Freezing one spin at a time: a lower bound for a 12-site piece of the triangular lattice in the Hubbard model

The sites, with one orbital each, lie on a triangular grid:

       1
 2   3   4   5   6
   7   8   9  10  11
            12

The 21 nearest-neighbour bonds are 2–3–4–5–6, 7–8–9–10–11, 1–3, 1–4, 2–7, 3–7, 3–8, 4–8, 4–9, 5–9, 5–10, 6–10, 6–11, 9–12 and 10–12. The Hamiltonian is H = −t Σ hᵢⱼ + U Σ nᵢ↑nᵢ↓, where hᵢⱼ = Σσ (c†ᵢσ cⱼσ + h.c.) hops along a bond. Here t = −1 and U = 8, so energies are in units of |t|.

We bound E₀, the lowest energy of this finite lattice model with 10 electrons, from below using only 12×12 matrices.

Bounds are rounded outwards (lower ones down, upper ones up), unless marked “about”. Gaps and percentages come from the printed numbers.

The one-electron levels are −2.159, −2, −1.525, −1.499, −1.258, −0.882, 0, 0.266, 0.906, 1.344, 2.876 and 3.929, so 10 free electrons close a shell below a gap of 0.376. Minimizing the one-body part and the interaction separately gives about −16.88. From above, the best determinant found, which breaks spin symmetry with |n↑ − n↓| up to 0.94, gives −7.335 and a Lanczos vector of spin 0 over 627,264 determinants gives E₀ ≤ −8.662, a correlation energy of 1.327.

Every multiplet has a state with five electrons of each spin. Write H = H↑ + H↓, where H↑ has the up spins' one-body terms and half of the interaction. The down electrons don't move in H↑ (a Falicov–Kimball model), so its minimum is found by freezing them on five sites, raising those by 4, and filling the lowest five levels. H↓ has the same minimum. There are 792 patterns, in 396 symmetry classes, and all were bounded in interval arithmetic in 0.02 s. These are the lowest eight and the highest two. A bond is cut if just one of its ends holds a frozen electron.

frozen on | equivalent patterns | bonds cut | moving electrons there | energy ≥
{1, 2, 6, 11, 12} | 2 | 9 | 0.19 | −6.0444
{1, 2, 5, 7, 12} | 2 | 11 | 0.23 | −5.8503
{1, 2, 5, 6, 11} | 2 | 9 | 0.19 | −5.8256
{1, 2, 6, 7, 11} | 2 | 8 | 0.18 | −5.8244
{1, 2, 3, 7, 12} | 2 | 6 | 0.14 | −5.7783
{1, 2, 7, 8, 12} | 2 | 9 | 0.23 | −5.7515
{1, 2, 5, 7, 11} | 2 | 11 | 0.25 | −5.7332
{1, 2, 4, 11, 12} | 2 | 11 | 0.21 | −5.7327
{3, 4, 6, 7, 9} | 2 | 15 | 0.37 | −3.7019
{3, 4, 6, 9, 10} | 2 | 15 | 0.38 | −3.5465

With {1, 2, 6, 11, 12} frozen, the filled levels are −1.918, −1.850, −1.151, −0.750 and −0.376, and the next is 1.014. Before rounding, the filled levels add up to the table's first energy, so E₀ ≥ 2×(−6.0444) = −12.0888. That closes 58% of the distance from −16.88 to the upper bound and leaves 258% of the correlation energy.

Nothing yet makes the frozen and the moving electrons share one density, as the two spins do at Sᶻ = 0 in any multiplet. Adding Σ wᵢ(nᵢ↑ − nᵢ↓) to H↑ and subtracting it from H↓ leaves H unchanged, and keeps the halves mirror images. A moving electron now pays wᵢ and a frozen one −wᵢ. The table gives mean densities per spin and site for the pattern above, each rounded on its own, and tuned values of w, with w₁ = 0.

equivalent sites | frozen | moving | trial state | w
1, 12 | 1 | 0.05 | 0.43 | 0
2, 11 | 1 | 0.03 | 0.42 | 0.05
3, 10 | 0 | 0.75 | 0.41 | 0.35
4, 9 | 0 | 0.69 | 0.41 | 0.29
5, 8 | 0 | 0.61 | 0.42 | 0.17
6, 7 | 1/2 | 0.37 | 0.41 | 0.13

lowest patterns now | bonds cut | filled levels' sum ≥ | Σw over the pattern | energy ≥
{1, 4, 6, 8, 11} | 10 | −4.6624 | 0.64 | −5.3024
{2, 3, 4, 5, 8} | 10 | −4.2663 | 1.03 | −5.2963
{1, 2, 3, 7, 12} | 6 | −4.7660 | 0.53 | −5.2960
{2, 3, 4, 7, 8} | 5 | −4.3055 | 0.99 | −5.2955
{3, 4, 5, 7, 8} | 9 | −4.1837 | 1.11 | −5.2937
{1, 4, 5, 9, 12} | 8 | −4.5325 | 0.75 | −5.2825

So E₀ ≥ 2×(−5.3024) = −10.6048, and the gap shrinks by 43%, to 146% of the correlation energy. For other U and electron numbers N the same steps give:

U | N | a lowest pattern at w = 0 | bonds cut | E₀ ≥ | with tuned w | E₀ ≤ (determinant)
−4 | 10 | {3, 4, 6, 9, 10} | 15 | −30.239 | −29.350 | −27.715
0.5 | 10 | {1, 2, 5, 11, 12} | 12 | −16.184 | −15.826 | −15.742
2 | 10 | {1, 2, 6, 11, 12} | 9 | −14.584 | −13.562 | −12.490
4 | 10 | {1, 2, 6, 11, 12} | 9 | −13.315 | −11.876 | −9.369
16 | 10 | {1, 2, 6, 11, 12} | 9 | −11.222 | −9.879 | −6.805
8 | 4 | {1, 12} | 4 | −8.086 | −7.589 | −7.181
8 | 6 | {1, 2, 6} | 7 | −10.891 | −10.210 | −9.321
8 | 8 | {2, 6, 7, 11} | 6 | −12.643 | −11.622 | −9.056
8 | 12 | {1, 2, 5, 8, 11, 12} | 16 | −7.681 | −6.616 | −3.910
8 | 14 | {1, 2, 3, 6, 8, 9, 10} | 14 | 4.668 | 4.783 | 7.896
8 | 16 | {1, 3, 4, 6, 7, 8, 9, 10} | 10 | 17.798 | 18.611 | 21.745